Particular solutions in a notched heptagon

The vertices are A(0, 0), B(3, 1), C(4, 3), D(4, 4), E(1, 3), F(2, 2) and G(0, 1), anticlockwise. Enclose the lowest eigenvalues of the continuum −∇² with hard walls.

Bounds are rounded outwards (lower ones down, upper ones up), and the relative error ε is rounded up.

In polar coordinates about a corner, with θ = 0 on the next side and continuous across the polygon, write [ν] = J_ν(2.08r) sin νθ. If ν is a multiple of 180°/angle, this vanishes on both adjacent sides. The sum u of the terms below solves −∇²u = 2.08²u exactly, and is fitted to be small on the walls. Every fit starts from an accurate finite-element estimate of the level.

corner | angle | terms | r, θ at (2.8, 2.6) | value there
A | 71.57° | −0.92[2.515] | 3.821, 24.4° | 0.211
B | 135° | 0.73[4/3] − 1.33[8/3] − 1.09[4] | 1.612, 33.7° | −0.528
C | 153.43° | 0.85[1.173] − 0.31[2.346] − 1.34[3.519] | 1.265, 108.4° | 0.381
D | 71.57° | 3.46[2.515] | 1.844, 31.0° | 1.531
E | 63.43° | −3.25[2.838] | 1.844, 32.5° | −1.422
F | 288.43° | 1.15[0.624] − 0.12[1.248] − 0.53[1.872] − 0.11[2.496] − 2.48[3.120] − 0.45[3.744] | 1.000, 190.3° | 0.824
G | 116.57° | −0.01[1.544] − 0.47[3.088] | 3.225, 119.7° | 0.005

side | u at its midpoint, corner by corner | proved bound on its size along the side
AB | 0.057 − 0.152 + 0.843 − 0.868 + 0.101 = −0.019 | 0.039
BC | 0.080 + 0.814 − 0.526 − 0.277 − 0.064 = 0.027 | 0.028
CD | −0.179 − 0.200 + 0.061 + 0.337 + 0.003 = 0.022 | 0.023
DE | 0.041 − 0.644 + 0.553 + 0.019 + 0.085 = 0.054 | 0.068
EF | 0.077 + 0.419 − 0.189 − 0.156 − 0.169 = −0.018 | 0.061
FG | −0.417 + 0.291 − 0.153 − 0.652 + 0.934 = 0.003 | 0.043
GA | −0.2980 + 0.3196 + 0.6731 − 0.0957 − 0.6064 = −0.0074 | 0.0099

On the disc of radius 0.85 about (2.8, 2.6), the angular mean of u is 1.002 J₀(2.08r), whose square integrates to 1.002²π×0.85²(J₀² + J₁²), with J₀ = 0.359 and J₁ = 0.581 at the rim. So ‖u‖ ≥ 1.03. Then ε = (wall maximum)√area/‖u‖ ≤ 0.068√7.5/1.03 ≤ 0.19, and Moler–Payne puts a level between 2.08²/(1 ± ε), in [3.63, 5.35]. It is λ₁, since finite elements prove λ₂ ≥ 7.42. Longer sums, with the wavenumber refitted, give:

terms | relative error ε | lower | upper | time
24 | 0.020 | 4.30 | 4.48 | 0.4 s
32 | 0.0041 | 4.369 | 4.406 | 0.6 s
40 | 0.00057 | 4.3851 | 4.3902 | 0.7 s
48 | 8.6×10⁻⁵ | 4.38726 | 4.38802 | 0.8 s

With one corner left out and all 40 terms placed at the others, ε is useless without F (ν = 0.624), 0.035 without B (ν = 4/3), 0.025 without C (ν = 1.173), 0.00089 without A (ν = 2.515), 0.00086 without D (ν = 2.515), 0.00052 without G (ν = 1.544) and 0.00041 without E (ν = 2.838).

Higher levels are enclosed in the same way, and numbered by finite-element bounds on their neighbours.

level | the one before ≤ | the next ≥ | ε, 48 terms | enclosure
2 | 4.39 | 9.78 | 0.00044 | 7.5095 to 7.5162
3 | 7.52 | 11.0 | 0.00028 | 9.9166 to 9.9223
4 | 9.92 | 12.9 | 0.00047 | 11.237 to 11.248